Raising a lower bound for paired electrons, a few operators at a time: the valence electrons of beryllium dihydride with its Be–H3 bond stretched to 3.30 Å

Beryllium dihydride (BeH₂, SMILES [BeH2]), with its Be–H3 bond stretched from 1.28 to 3.30 Å. It lies along z. Bond lengths in Å: Be–H2 1.28. We keep 4 electrons in 7 localized RHF/cc-pVDZ orbitals, and freeze the other 2. Filled in the mean field: 1 = σ(Be–H2), 2 = σ(Be–H3). Empty: 3 = σ*(Be–H3), 4 = px(Be), 5 = py(Be), 6 = σ*(Be–H2), 7 = outer σ(Be–H3). Outer orbitals lie beyond the valence shells.

We keep only the states in which every orbital is empty or holds a pair (seniority zero), so that each orbital is a pseudospin. Let b_p remove the pair from orbital p, and n_p = b_p†b_p. Operators on different orbitals commute, b_p b_p = 0 and b_p b_p† = 1 − n_p. Then H = Σ ε_p n_p + Σ_(p<q) [V_pq n_p n_q + K_pq (b_p†b_q + b_q†b_p)], where ε is the energy of a pair, V the repulsion of two pairs and K the exchange integral. It is defined by these rounded values, in millihartree, and any others are zero.
ε1 = −2316, ε2 = −1585, ε3 = −1529, ε4 = −1592, ε5 = −1592, ε6 = −990, ε7 = −168
V12 = 660, V13 = 869, V14 = 1269, V15 = 1269, V16 = 1832, V17 = 603, V23 = 1109, V24 = 802, V25 = 802, V26 = 692, V27 = 1360, V34 = 1044, V35 = 1044, V36 = 910, V37 = 1187, V45 = 1269, V46 = 1243, V47 = 706, V56 = 1243, V57 = 706, V67 = 628
K12 = 4, K13 = 6, K14 = 33, K15 = 33, K16 = 119, K17 = 2, K23 = 134, K24 = 14, K25 = 14, K26 = 8, K27 = 64, K34 = 26, K35 = 26, K36 = 6, K37 = 89, K45 = 19, K46 = 32, K47 = 5, K56 = 32, K57 = 5, K67 = 4

E₀ is the lowest energy of this H for 2 pairs. Leaving out states can only raise the energy, so a lower bound for this H is not one for the whole active space. ⟨H⟩ is linear in the moments, the expectation values of normal-ordered products. As H is real, we can take the state to be real, so that a product and its adjoint have the same moment. Minimizing ⟨H⟩ over all values of the moments that meet a chosen set of necessary conditions is a semidefinite program, and gives a lower bound (the moment or sum-of-squares hierarchy, or bootstrap).

The conditions that we impose are:
- Products of occupations have the moments of some probability distribution over determinants with 2 pairs. Any other moment has the box bounds ±0.5.
- The square O†O has ⟨O†O⟩ ≥ 0 for every real combination O of the operators in a chosen basis, so that their moment matrix ⟨A†B⟩ is positive semidefinite. The basis can hold products of b, b† and n on up to two orbitals. The matrix has a block for each change in the number of pairs: b (with nb), b† (with nb†), b†b (with 1, n and nn), bb and b†b†. A moment enters the program when it first appears in H or in a condition, so a larger basis can bring new unknowns. So we test a candidate on the known part of its matrix, leaving out the operators whose products with it are new moments.

This H is small enough to diagonalize, so we do that first. To make a trial state, we take the main kets of the exact lowest state, and optimize and round their amplitudes. This trial state, which we don't normalize, gives an upper bound. Its kets list the orbitals that hold a pair.
ψ = 200|1 2⟩ − 82|1 3⟩ − 17|2 6⟩ − 7|2 4⟩ − 7|2 5⟩ + 7|3 6⟩ − 4|1 7⟩ + 3|3 4⟩ + 3|3 5⟩
Its energy is U ≈ −3309.726, and its correlation energy, counted from its first ket, is 69. The orbitals hold 1.98, 1.71, 0.29, 0.00, 0.00, 0.01 and 0.00 electrons, each rounded separately. By the gap we mean U minus the lower bound, and by a gain or loss a rise or fall of the lower bound. We also use E₀ to judge our progress and decide when to stop.

We start with these operators in the basis:
Block b†: b1†, b2†, b3†, b4†, b5†, b6†, b7†
The bound is then −3494.3.

At each step we look for single operators or small groups that would rule out the current minimizer, and shortlist them, mainly by cheap estimates that use ψ. We try each candidate by solving again, and keep the one that raises the bound most per operator. Those that we show or work through are picked afterwards: the winner, and a sample that favours large gains and violations. Choices are made before rounding, and ties or very near ties are broken arbitrarily. Gains, losses and computed bounds follow from the rounded gaps, so a very small gain or loss shows as zero. Moments, matrix entries, weights and other diagnostics are each rounded from unrounded values, so they can disagree in the last digits, or show as zero when small. Numbers are computed in floating point unless they are called proved. Proved bounds are rounded outwards, and the windows between them come from the printed numbers, as do percentages. By the minimizer we mean the optimal moments, taken near their analytic centre if they aren't unique.

In tables, O combines the new operators, and perhaps some already in the basis, so that its square has a negative average at the minimizer.

Step 1. The gap is 184.6. We try 31 candidates, and show 6.
The off-diagonal moments that lower the minimizer's energy most, relative to ψ, are ⟨b3†b7⟩ = −0.5 (0.01 in ψ; coefficient 178 in ⟨H⟩, counting every term with this moment), ⟨b4†b6⟩ = −0.5 (0.00 in ψ; coefficient 64 in ⟨H⟩) and ⟨b5†b6⟩ = −0.5 (0.00 in ψ; coefficient 64 in ⟨H⟩).
add | O | ⟨O†O⟩ | in ψ | gain
n3, b3†b7 | b3†b7 + 0.9 n3 | −0.83 | 0.13 | 60.7
b3, b7 | b7 + 0.9 b3 | −0.83 | 0.13 | 60.7
n3b7†, n7b3† | n7b3† + 0.9 n3b7† | −0.83 | 0.13 | 60.7
n7b3† | n7b3† + 0.4 b7† | −0.24 | 0.17 | 57.5
n4b7† | n4b7† − 0.3 b4† | −0.087 | 0.091 | 0.1
n7b6† | n7b6† + 0.4 b7† | −0.24 | 0.16 | 0.9
We keep n7b3†.

The dual solution is a certificate: it writes ⟨H⟩ as the bound plus nonnegative terms, such as weighted squares. A term's slack is its value in ψ, so the slacks add up to the gap and show where the bound, or ψ, falls short. In a tight certificate, an operator's square can therefore have a large weight only if the operator nearly annihilates ψ. A certificate's split into squares isn't unique, so squares that we quote in different places can come from different splits.

Step 2. The gap is 127.1. We try 31 candidates, and show 7.
Terms with most slack, taking at most one from each block: the square of b3† + 0.9 b4† + 0.9 b5† + 0.84 b2† + … with weight 23 has 54; 31(0.5 + ⟨b4†b6⟩) has 16; 31(0.5 + ⟨b5†b6⟩) has 16.
Off the diagonal, the energy is lowered most by ⟨b4†b6⟩ = −0.5 (0.00 in ψ; coefficient 64 in ⟨H⟩), ⟨b5†b6⟩ = −0.5 (0.00 in ψ; coefficient 64 in ⟨H⟩) and ⟨b3†b4⟩ = −0.5 (0.00 in ψ; coefficient 52 in ⟨H⟩).
The minimizer has ⟨b4†b6⟩ = −0.5 (0.00 in ψ; coefficient 64 in ⟨H⟩), ⟨n4⟩ = 0.01, ⟨n6⟩ = 0 and ⟨n4n6⟩ = 0. For O = b6†b4 + n6,
⟨O†O⟩ = [⟨n4⟩ − ⟨n4n6⟩] + ⟨n6⟩ + 2⟨b4†b6⟩ = 0.01 + 0.00 − 1.00 = −0.99, against 0.01 in ψ.
Adding b6†b4 and n6 would constrain ⟨b4†b6⟩, whose box-bound term has slack 16. They gain 21.4.
Other candidates:
add | O | ⟨O†O⟩ | in ψ | gain
1, n5, b5†b6 | b5†b6 + 0.8 n5 + 0.3 | −1.0 | 0.11 | 21.4
b4, b5, b6 | b6 + 0.9 b4 + 0.9 b5 | −2.3 | 0.02 | 57.3
b4, b6 | b4 + b6 | −1.0 | 0.01 | 21.4
n3b7† | n7b3† + 0.4 n3b7† | −0.022 | 0.029 | 3.2
n4b6† | n4b6† + 0.4 b4† | −0.24 | 0.16 | 15.0
n6b4† | n6b4† + 0.4 b6† | −0.24 | 0.17 | 20.1
We keep n6b4†. The new certificate has n6b4† in the square of n6b4† + 0.05 b6†, with weight 491, and its cross terms with n6b4† supply 50 of the coefficient 64 of ⟨b4†b6⟩ in ⟨H⟩.

Step 3. The gap is 107.0. We try 31 candidates.
As a check, we then solve for each operator not yet in block b†, with these gains: n1b2† → 0.0; n2b1† → 0.0; n1b3† → 0.0; n3b1† → 0.1; n1b4† → 0.1; n4b1† → 0.1; n1b5† → 0.0; n5b1† → 0.0; n1b6† → 0.0; n6b1† → 1.3; n1b7† → 0.0; n7b1† → 0.0; n2b3† → 1.1; n3b2† → 0.2; n2b4† → 0.0; n4b2† → 0.3; n2b5† → 0.0; n5b2† → 0.2; n2b6† → 0.0; n6b2† → 0.2; n2b7† → 0.6; n7b2† → 1.8; n3b4† → 2.1; n4b3† → 10.2; n3b5† → 1.8; n5b3† → 9.8; n3b6† → 1.1; n6b3† → 3.6; n3b7† → 3.2; n4b5† → 7.5; n5b4† → 7.4; n4b6† → 1.3; n4b7† → 0.3; n7b4† → 0.0; n5b6† → 19.0; n6b5† → 21.4; n5b7† → 0.0; n7b5† → 0.0; n6b7† → 1.9; n7b6† → 1.8.
The best of these is also the best of our candidates. We keep n6b5†.

Step 4. The gap is 85.6. We try 30 candidates, and show 7.
Off the diagonal, the energy is lowered most by ⟨b3†b4⟩ = −0.5 (0.00 in ψ; coefficient 52 in ⟨H⟩), ⟨b3†b5⟩ = −0.5 (0.00 in ψ; coefficient 52 in ⟨H⟩), ⟨b2†b7⟩ = −0.15 (−0.02 in ψ; coefficient 128 in ⟨H⟩) and ⟨b4†b5⟩ = −0.42 (0.00 in ψ; coefficient 38 in ⟨H⟩).
The minimizer has ⟨b5†b6⟩ = −0.10 (0.00 in ψ; coefficient 64 in ⟨H⟩), ⟨n5⟩ = 0.00, ⟨n6⟩ = 0.01 and ⟨n5n6⟩ = 0. For O = n5b6† + n6b5†,
⟨O†O⟩ = [⟨n5⟩ − ⟨n5n6⟩] + [⟨n6⟩ − ⟨n5n6⟩] + 2⟨b5†b6⟩ = 0.000 + 0.010 − 0.200 = −0.190, against 0.014 in ψ.
Adding n5b6† would bring in 6 new moments. It gains 3.5.
Other candidates:
add | O | ⟨O†O⟩ | in ψ | gain
b6†b3, b6†b4, b6†b5 | b6†b3 + b6†b4 + b6†b5 | −2.7 | 0.15 | 43.8
b3, b4, b5 | b3 + b4 + b5 | −2.7 | 0.15 | 45.4
n4b3† | n4b3† + 0.4 b4† | −0.24 | 0.16 | 10.0
n5b4† | n5b4† + 0.4 b5† | −0.17 | 0.16 | 8.8
n4b7† | n4b7† − 0.9 n6b4† | −0.082 | 0.0070 | 0.5
n6b7†, n7b6† | n6b7† + n7b6† | −1.0 | 0.01 | 2.1
We keep b3, b4 and b5.

Step 5. The gap is 40.2. We try 30 candidates, and show 9.
Slack in each block or other part of the certificate, leaving out any that rounds to zero: box bounds 1.8, b 1.4, b† 37.0.
Terms with most slack: the square of b2† + 0.96 n7b3† + 0.47 b3† + 0.39 b1† + … with weight 164 has 23.
Off the diagonal, the energy is lowered most by ⟨b2†b7⟩ = −0.12 (−0.02 in ψ; coefficient 128 in ⟨H⟩), ⟨b1†b6⟩ = −0.14 (−0.08 in ψ; coefficient 238 in ⟨H⟩), ⟨b3†b7⟩ = −0.06 (0.01 in ψ; coefficient 178 in ⟨H⟩) and ⟨b3†b6⟩ = −0.5 (0.00 in ψ; coefficient 12 in ⟨H⟩).
The minimizer has ⟨b4†b7⟩ = −0.5 (0.00 in ψ; coefficient 10 in ⟨H⟩), ⟨n4⟩ = 0.01 and ⟨n7⟩ = 0.00. For O = b4 + b7,
⟨O†O⟩ = ⟨n4⟩ + ⟨n7⟩ + 2⟨b4†b7⟩ = 0.01 + 0.00 − 1.00 = −0.99, against less than 0.01 in ψ.
Adding b7 gains 7.0.
Other candidates:
add | O | ⟨O†O⟩ | in ψ | gain
b6†b4, b6†b5, b6†b7 | b6†b7 + 0.7 b6†b4 + 0.7 b6†b5 | −1.5 | <0.01 | 4.2
b6 | b6 + 0.9 b3 | −0.77 | 0.12 | 6.6
n6b1† | n6b1† + 0.1 b6† | −0.010 | 0.0002 | 1.1
n4b2† | n4b2† + 0.9 n6b4† | −0.037 | 0.0060 | 1.1
n4b3† | n4b3† − n6b4† | −0.072 | 0.0082 | 0.5
n7b4† | n7b4† + 0.4 b7† | −0.24 | 0.16 | 1.6
n5b6† | n5b6† + n6b5† | −0.16 | 0.014 | 3.2
n6b7† | n6b7† + 0.4 b6† | −0.18 | 0.17 | 1.6
We keep b7.

Step 6. The gap is 33.2. We try 30 candidates, and show 9.
The minimizer has ⟨n6b1†b5⟩ = 0.012 (0.000 in ψ; coefficient 0 in ⟨H⟩), ⟨n1n6⟩ = 0 and ⟨n5n6⟩ = 0. For O = b1b6 − b5b6,
⟨O†O⟩ = ⟨n1n6⟩ + ⟨n5n6⟩ − 2⟨n6b1†b5⟩ = 0.000 + 0.000 − 0.024 = −0.024, against 0 in ψ.
Adding b1b6 and b5b6 gains 3.4.
Other candidates:
add | O | ⟨O†O⟩ | in ψ | gain
b7†b3, b7†b6, n7 | b7†b6 + 0.8 n7 + 0.6 b7†b3 | −1.3 | 0.07 | 3.8
b7†b6, n7 | b7†b6 + n7 | −1.0 | 0.01 | 2.1
b2 | b7 + 0.6 b3 + 0.4 b2 | −0.13 | 0.015 | 14.6
b6 | b6 + b7 | −1.0 | 0.01 | 8.9
n6b1† | n6b1† + 0.1 b6† | −0.010 | 0.0002 | 1.1
n4b6† | n4b6† + n6b4† | −0.16 | 0.014 | 3.4
n5b6† | n5b6† + n6b5† | −0.16 | 0.014 | 3.4
n6b7†, n7b6† | n6b7† + n7b6† | −1.0 | 0.01 | 2.1
We keep b2. To see why b3 and b2 go together, note that b3|1 3⟩ = b2|1 2⟩. These kets have amplitudes −82 and 200 in ψ, so they cancel in b3 + 0.41 b2. Its square averages to less than 0.0001 in ψ, against 0.14 for b3 alone. The new certificate has b2 in the square of b7 + 0.32 b3 + 0.18 b4 + 0.15 b2 + …, with weight 364, and its cross terms with b2 supply 112 of the coefficient 128 of ⟨b2†b7⟩ in ⟨H⟩.

Step 7. The gap is 18.55. We try 31 candidates, and show 9.
Slack by part: box bounds 5.6, determinants 0.1, b 0.1, b† 12.8.
Terms with most slack: the square of b1† + 0.69 n6b4† + 0.69 n6b5† + 0.29 b6† + … with weight 205 has 10.4; 7.0(0.5 + ⟨b6†b7⟩) has 3.5; 4.2(0.5 + ⟨b3†b6⟩) has 2.1.
(a) The minimizer has ⟨b6†b7⟩ = −0.5 (0.00 in ψ; coefficient 8 in ⟨H⟩), ⟨n7⟩ = 0.00 and ⟨n6n7⟩ = 0. For O = n7b6† + 0.4 b7†,
⟨O†O⟩ = [⟨n7⟩ − ⟨n6n7⟩] + 0.16[1 − ⟨n7⟩] + 0.8⟨b6†b7⟩ = 0.00 + 0.16 − 0.40 = −0.24, against 0.16 in ψ.
Adding n7b6† would bring in 4 new moments. It gains 3.38.
(b) The minimizer has ⟨n6⟩ = 0.01. For O = b6 + b7,
⟨O†O⟩ = ⟨n6⟩ + ⟨n7⟩ + 2⟨b6†b7⟩ = 0.01 + 0.00 − 1.00 = −0.99, against 0.01 in ψ.
Adding b6 gains 11.45.
(c) The minimizer has ⟨n6b5†b7⟩ = 0.051 (0.00 in ψ; coefficient 0 in ⟨H⟩) and ⟨n5n6⟩ = 0. For O = b7 − n6b5,
⟨O†O⟩ = ⟨n7⟩ + ⟨n5n6⟩ − 2⟨n6b5†b7⟩ = 0.000 + 0.000 − 0.102 = −0.102, against less than 0.001 in ψ.
Adding n6b5 gains 2.37.
Gains from other candidates: n6 and b6†b7 → 3.53; b7†b6 and n7 → 3.53; n6b1 → 4.86; n6b7 → 1.39; n6b7† → 2.91; n6b7† and n7b6† → 3.53.
We keep b6.

Step 8. The gap is 7.10. We try 15 candidates, and show 5.
Slack by part: b 4.2, b† 2.9.
Terms with most slack: the square of b6 + 0.08 b4 + 0.08 b5 + 0.05 b3 + … with weight 514 has 4.2; the square of b1† + 0.14 b6† + 0.04 b2† + 0.04 b4† + … with weight 846 has 2.7.
The minimizer has ⟨b1†b6⟩ = −0.14 (−0.08 in ψ; coefficient 238 in ⟨H⟩), ⟨n6⟩ = 0.000 (0.007 in ψ) and ⟨n1n6⟩ = 0. For O = n6b1† + 0.1 b6†,
⟨O†O⟩ = [⟨n6⟩ − ⟨n1n6⟩] + 0.01[1 − ⟨n6⟩] + 0.2⟨b1†b6⟩ = 0.0000 + 0.0100 − 0.0280 = −0.0180, against 0.0002 in ψ.
Adding n6b1† would bring in 4 new moments. It gains 5.92.
Other candidates:
add | O | ⟨O†O⟩ | in ψ | gain
1, b1†b6 | b1†b6 + 0.1 | −0.018 | 0.0003 | 5.89
b6†b1, b6†b4, b6†b5 | b6†b4 + b6†b5 + 0.1 b6†b1 | −0.0047 | 0.00087 | 0.04
b6†b1, n6 | n6 + 0.1 b6†b1 | −0.018 | 0.0002 | 5.93
b1 | b6 + 0.1 b1 | −0.018 | 0.0002 | 6.96
We keep b1. Note that b6|2 6⟩ = b1|1 2⟩. These kets have amplitudes −17 and 200 in ψ, so they cancel in b6 + 0.085 b1. Its square averages to 0.000002 in ψ, against 0.0072 for b6 alone. The new certificate has b1 in the square of b6 + 0.24 b4 + 0.24 b5 + 0.1 b1 + …, with weight 870, and its cross terms with b1 supply 177 of the coefficient 238 of ⟨b1†b6⟩ in ⟨H⟩.

With 10 operators added, the bound is −3309.867 and the gap is 0.141. We stop here, because little is left to gain in this way.

Gains from completing one block: b†b → 0.082; b → 0.082; b† → 0.080; bb → 0.024; b†b† → 0.000.
Putting every allowed operator into the basis would leave a gap of 0.059.

For a proof in whole numbers, we take the conditions that we chose, and leave out operators or split blocks wherever that loses little. We then search for whole numbers near their sum-of-squares certificate for 10⟨H⟩, by lattice reduction and simulated annealing. Each Gram matrix Z below is given by its lower triangle. It is positive semidefinite, since in Gaussian elimination no pivot is negative, and a zero pivot has only zeros beside it, and so Σ Z_AB ⟨A†B⟩ ≥ 0.

b7: 13249
b6: 40 9345
b5: 50 307 4365
b4: 50 307 185 4337
b3: 890 59 260 260 2957
b2: 640 80 141 141 1236 523
b1: 20 801 185 185 43 25 80
Pivots: 13249, 9345, 4355, 4320, 2868, 0.07, 0.05

b1†: 4350
b2†: 15 258
b3†: 17 104 42
b6†: 389 0 1 35
b4†: 145 −1 0 13 5
b5†: 145 −1 0 13 5 5
Pivots: 4350, 258, 0.05, 0.20, 0.13, 0

Subtract the averages of all these from 10⟨H⟩. For example, these coefficients of 10⟨H⟩ split as follows:
⟨b1†b4⟩: 660 = 370 (b) + 290 (b†)
⟨b1†b5⟩: 660 = 370 (b) + 290 (b†)
⟨b1†b6⟩: 2380 = 1602 (b) + 778 (b†)
⟨b2†b3⟩: 2680 = 2472 (b) + 208 (b†)
⟨b2†b7⟩: 1280 = 1280 (b)
⟨b3†b7⟩: 1780 = 1780 (b)
⟨b4†b6⟩: 640 = 614 (b) + 26 (b†)
The part of the remainder that has only occupations is −4695 − 18890⟨n1⟩ − 16115⟨n2⟩ − 18205⟨n3⟩ − 20252⟨n4⟩ − 20280⟨n5⟩ − 19210⟨n6⟩ − 14929⟨n7⟩ + 6600⟨n1n2⟩ + 8690⟨n1n3⟩ + 12690⟨n1n4⟩ + 12690⟨n1n5⟩ + 18320⟨n1n6⟩ + 6030⟨n1n7⟩ + 11090⟨n2n3⟩ + 8020⟨n2n4⟩ + 8020⟨n2n5⟩ + 6920⟨n2n6⟩ + 13600⟨n2n7⟩ + 10440⟨n3n4⟩ + 10440⟨n3n5⟩ + 9100⟨n3n6⟩ + 11870⟨n3n7⟩ + 12690⟨n4n5⟩ + 12430⟨n4n6⟩ + 7060⟨n4n7⟩ + 12430⟨n5n6⟩ + 7060⟨n5n7⟩ + 6280⟨n6n7⟩.
Its lowest values on determinants are −33100 on n1n2, −33100 on n1n3, −33100 on n2n6, −33070 on n2n5, −33042 on n2n4 and −33010 on n3n6.
Every other moment cancels.
So E₀ ≥ −33100/10. The computed bound was −3309.867, so this shorter proof gives up 0.133.

With the trial state, we have proved −3310.000 ≤ E₀ ≤ −3309.725, a window of 0.275, or 0.40% of ψ's correlation energy. Our earlier diagonalization gave E₀ ≈ −3309.785, so the lower bound is off by 0.215 and the upper by 0.060.